Gap of a frustration-free condensate with 3 modes

N bosons with annihilators a, b, c have the Hamiltonian H/N, where H = B₁†B₁ + B₂†B₂ + B₃†B₃ + B₄†B₄ + B₅†B₅ and
B₁ = a² − bc
B₂ = a² − c²
B₃ = ab − ac
B₄ = ac − c²
B₅ = b² − c²
Bound the least nonzero level Δ as N → ∞.

All bounds are rounded outwards (lower ones down, upper ones up). The percentage width comes from the printed bounds.

H is a sum of positive terms hᵢⱼ, one for each pair of particles. On monomials in the creation operators it acts by differentiation, and is an integer matrix. Two particles: H = [[4,0,0,0,−1,−2], [0,1,−1,0,0,0], [0,−1,2,0,0,−2], [0,0,0,2,0,−2], [−2,0,0,0,1,0], [−2,0,−1,−2,0,6]] on a²,ab,ac,b²,bc,c². So a pair term has norm at most 8.059.

Upper bounds. A condensate φ on which every B vanishes has zero energy. Move one boson to an eigenvector of the weighted sum of ∇B∇Bᵀ/|φ|². That state is an eigenstate of H/N up to an error of order 1/√N, so each nonzero eigenvalue x is at least Δ. For example, by amplitudes a:b:c,
1:1:1 has [[9,−2,−7], [−2,6,−4], [−7,−4,11]]/3, x(3x² − 26x + 50) = 0, so Δ ≤ (13 − √19)/3 ≤ 2.88037.

Lower bounds. H² sums products of pair terms that coincide (≥ 0), share one particle (T) or are disjoint (R ≥ 0). If T + tR ≥ κH for n particles and some fixed t, averaging over the n-subsets of N particles gives T + tR(n − 3)/(N − 3) ≥ κH(N − 2)/(n − 2). For large N the left side is at most H², so Δ ≥ κ/(n − 2). For n = 3, κ is the least generalized eigenvalue away from the zero mode. On the class of connected states on which H acts:
a³,a²b,a²c,ab²,abc,ac²,b³,b²c,bc²,c³: H = [[12,0,0,0,−1,−2,0,0,0,0], [0,6,−2,0,0,0,0,−2,−2,0], [0,−2,8,0,0,−2,0,0,−2,−6], [0,0,0,4,−1,−2,0,0,0,0], [−6,0,0,−2,4,−2,0,0,−2,0], [−6,0,−2,−2,−1,10,0,0,0,−6], [0,0,0,0,0,0,6,0,−2,0], [0,−2,0,0,0,0,0,4,0,−6], [0,−2,−2,0,−1,0,−6,0,8,0], [0,0,−2,0,0,−2,0,−2,0,18]], T = [[96,0,0,2,−9,−22,0,0,2,12], [0,22,−18,0,0,2,0,−10,−4,24], [0,−18,52,0,4,−12,12,12,−18,−84], [6,0,0,10,−3,−10,0,0,0,12], [−54,0,8,−6,16,−10,0,0,−8,6], [−66,2,−12,−10,−5,74,0,8,6,−108], [0,0,4,0,0,0,24,0,−12,0], [0,−10,12,0,0,8,0,18,0,−84], [6,−4,−18,0,−4,6,−36,0,34,0], [12,8,−28,4,1,−36,0,−28,0,222]], κ = 0.7286
So Δ ≥ 0.728.

Lower bounds on Δ as n grows. Knabe's version uses only the n-particle gap ε and the pair term's norm, and the other columns are κ/(n − 2):
n | largest matrix | gap ε of H ≥ | Knabe (ε − 8.059)/(n − 2) | t = 0 | t = 1 | t = 100 | seconds
3 | 10 | 1.729 | none | 0.728 | 0.728 | 0.728 | 0.02
4 | 15 | 3.67 | none | 0.931 | 1.30 | 2.8712 | 0.02
5 | 21 | 6.202 | none | 1.03 | 1.72 | 2.8772 | 0.03
7 | 36 | 13.13 | 1.0142 | 1.12 | 2.42 | 2.8788 | 0.03
10 | 66 | 25.77 | 2.21 | 1.17 | 2.826 | 2.87953 | 0.04
15 | 136 | 40.18 | 2.47 | 1.21 | 2.848 | 2.87988 | 0.08
25 | 351 | 69 | 2.64 | 1.23 | 2.862 | 2.88010 | 0.6

So 2.88010 ≤ Δ ≤ 2.88037, a width of 0.0094% of the upper bound. A worst state (uncertified) at n = 25, t = 100 has mean composition 33:35:32%, against 33:33:33% (100% in all before rounding) for the best condensate above.